A Coulomb centre in an anisotropic trap

(a) A particle in three dimensions has H = p₁² + p₂² + (9/4)p₃² − 4/r + x² + y²/4 + z², with ħ = 1 and momenta p₁, p₂, p₃ along x, y, z. Enclose its lowest energy E₀.
(b) As in (a), with H = p₁² + p₂² + (9/4)p₃² − 4/r + 4x² + y²/4 + z².

Bounds are rounded outwards (lower ones down, upper ones up). Gaps and percentages come from the rounded numbers as printed.

(a) Split the coefficient of pᵢ² as sᵢ² + tᵢ². Expanding Σ‖(sᵢ∂ᵢ + κxᵢ/r)ψ‖² ≥ 0 gives Σsᵢ²pᵢ² ≥ (κ/r)Σsᵢ(1 − xᵢ²/r²) − κ², and the last sum is at least that of the two smallest sᵢ, so κ can be set to cancel the Coulomb term. The rest of each kinetic term goes to the trap, as t²p² + w²x² ≥ tw.

All of the kinetic energy: s = (1, 1, 3/2) needs κ = 4/(1 + 1) = 2, so E₀ ≥ −4.

One share for all axes: s = (24/25, 24/25, 36/25) leaves t = (7/25, 7/25, 21/50), and needs κ = 4/(24/25 + 24/25) = 25/12, so E₀ ≥ −625/144 + 7/25 + 7/50 + 21/50 = −12601/3600 > −3.51.

A share for each axis: s = (24/25, 1, 6/5) leaves t = (7/25, 0, 9/10), and needs κ = 4/(24/25 + 1) = 100/49, so E₀ ≥ −10000/2401 + 7/25 + 9/10 > −2.99.

A radial state sees the averages over the axes, (17/12)(−∇² + V) with V = 9r²/17 − 48/(17r); call the bracket's lowest level ε. The state ψ = e^(−ar) has ⟨rⁿ⁺¹⟩/⟨rⁿ⟩ = (n + 3)/(2a), and kinetic energy a². So ⟨−∇² + V⟩ = a² + 27/(17a²) − 48a/17, which has a minimum near a = 1.72, and a = 5/3 gives ε ≤ 25/9 + 243/425 − 80/17 = −5188/3825 < −1.35. Hence, from the unrounded value, E₀ ≤ (17/12)ε ≤ −1297/675 < −1.92.

So −2.99 ≤ E₀ ≤ −1.92, a gap of 26% of the kinetic energy (4.17). Numerically (uncertified) E₀ ≈ −2.180. On the same scale the lower bounds −4.00, −3.51 and −2.99 miss it by 44%, 32% and 19%, and the upper by 6.2%.

(b) All of the kinetic energy: s = (1, 1, 3/2) needs κ = 4/(1 + 1) = 2, so E₀ ≥ −4.

One share for all axes: s = (12/13, 12/13, 18/13) leaves t = (5/13, 5/13, 15/26), and needs κ = 4/(12/13 + 12/13) = 13/6, so E₀ ≥ −169/36 + 10/13 + 5/26 + 15/26 = −1477/468 > −3.16.

A share for each axis: s = (12/13, 12/13, 9/10) leaves t = (5/13, 5/13, 6/5), and needs κ = 4/(9/10 + 12/13) = 520/237, so E₀ ≥ −270400/56169 + 10/13 + 5/26 + 6/5 > −2.66.

A radial state sees the averages over the axes, (17/12)(−∇² + V) with V = 21r²/17 − 48/(17r); call the bracket's lowest level ε. Take ψ = (1 + 4r/3)φ with φ = e^(−8r/3), so that ψ′/φ = −32r/9 − 4/3. Averaging over the normalized φ², ⟨rⁿ⁺¹⟩/⟨rⁿ⟩ = 3(n + 3)/16, so ⟨1/r⟩ = 8/3, ⟨r⟩ = 9/16, ⟨r²⟩ = 27/64, ⟨r³⟩ = 405/1024 and ⟨r⁴⟩ = 3645/8192. Then
  norm = ⟨16r²/9 + 8r/3 + 1⟩ = 3/4 + 3/2 + 1 = 13/4
  kinetic = ⟨1024r²/81 + 256r/27 + 16/9⟩ = 16/3 + 16/3 + 16/9 = 112/9
  potential = ⟨112r⁴/51 + 56r³/17 + 21r²/17 − 256r/51 − 128/17 − 48/(17r)⟩ = 8505/8704 + 2835/2176 + 567/1088 − 48/17 − 128/17 − 128/17 = −131267/8704
and ε ≤ (112/9 − 131267/8704)/(13/4) < −0.81. Hence, from the unrounded value, E₀ ≤ (17/12)ε ≤ −206555/179712 < −1.14.

So −2.66 ≤ E₀ ≤ −1.14, a gap of 32% of the kinetic energy (4.78). Numerically (uncertified) E₀ ≈ −1.631. On the same scale the lower bounds −4.00, −3.16 and −2.66 miss it by 50%, 32% and 22%, and the upper by 10%.